Anticommutation bounds for Ising bonds with mixed axes on a centred tetrahedron

With Pauli matrices X, Y, Z on 5 sites, H is the sum of
3XᵢXⱼ on i–j = 1–2, 2–3, 2–4
2ZᵢZⱼ on i–j = 1–3, 1–4, 1–5, 2–5, 3–4, 3–5, 4–5
Bound its lowest eigenvalue E₀.

Bounds, including those on the stars' eigenvalues, are rounded outwards (lower ones down, upper ones up). Percentages come from the printed bounds.

The 10 terms alone give E₀ ≥ −3×3 − 7×2 = −23. If strings P anticommute in pairs, (Σ cP)² = Σ c². Split H into such groups, and add up their minima:
  3X₁X₂ + 2Z₁Z₅ ≥ −√13
  3X₂X₃ + 2Z₃Z₅ ≥ −√13
  3X₂X₄ + 2Z₄Z₅ ≥ −√13
  the 4 terms left, one by one, ≥ −8
So E₀ ≥ −3×√13 − 4×2 ≥ −18.817.

Halving some terms between two groups does better:
  1.5X₁X₂ + 2Z₁Z₄ ≥ −2.5
  1.5X₁X₂ + 2Z₁Z₅ ≥ −2.5
  1.5X₂X₃ + 2Z₂Z₅ ≥ −2.5
  1.5X₂X₃ + 2Z₃Z₅ ≥ −2.5
  1.5X₂X₄ + 2Z₃Z₄ ≥ −2.5
  1.5X₂X₄ + 2Z₄Z₅ ≥ −2.5
  2Z₁Z₃ ≥ −2
So E₀ ≥ −6×2.5 − 2 ≥ −17.000.

Or split H into stars, each with half of each of one site's bonds. Their lowest eigenvalues are at least −3.355 for {1,3,4}, −4.61 for {2} and −4 for {5}, so E₀ ≥ −18.675.

From above, take a stabilizer state with X₁X₂ = X₂X₃ = X₂X₄ = −1. The other 7 terms average 0, as each anticommutes with one of these (Z₁Z₃ with X₁X₂, Z₁Z₄ with X₁X₂, Z₁Z₅ with X₁X₂, Z₂Z₅ with X₁X₂, Z₃Z₄ with X₂X₃, Z₃Z₅ with X₂X₃, Z₄Z₅ with X₂X₄). So E₀ ≤ −3×3 = −9.

Diagonalization certifies −11.10466 ≤ E₀ ≤ −11.10465. Relative to that upper bound, the groups are 53% off, the stars 68% and the stabilizer state 19%. A moment bound minimizes ⟨H⟩ requiring only ⟨O†O⟩ ≥ 0, for O in the span of 1 and:
  the 15 single Paulis (8 moments after symmetry): E₀ ≥ −15.001, 35% off
  the 10 terms, knowing only which anticommute (Lovász): E₀ ≥ −16.644, 50% off
  the terms, with their true products (10 moments): E₀ ≥ −11.441, 3.0% off
  + all strings on a site or bond (25 moments): E₀ ≥ −11.10466, <0.001% off
  + products of touching terms (25 moments): E₀ ≥ −11.10466, <0.001% off
  + products of any two terms (25 moments): E₀ ≥ −11.10466, <0.001% off

Uncertified means of each type of term:
term | Lovász | last relaxation | a ground state
XX | −0.541 | −0.844 | −0.844
ZZ | −0.841 | −0.250 | −0.250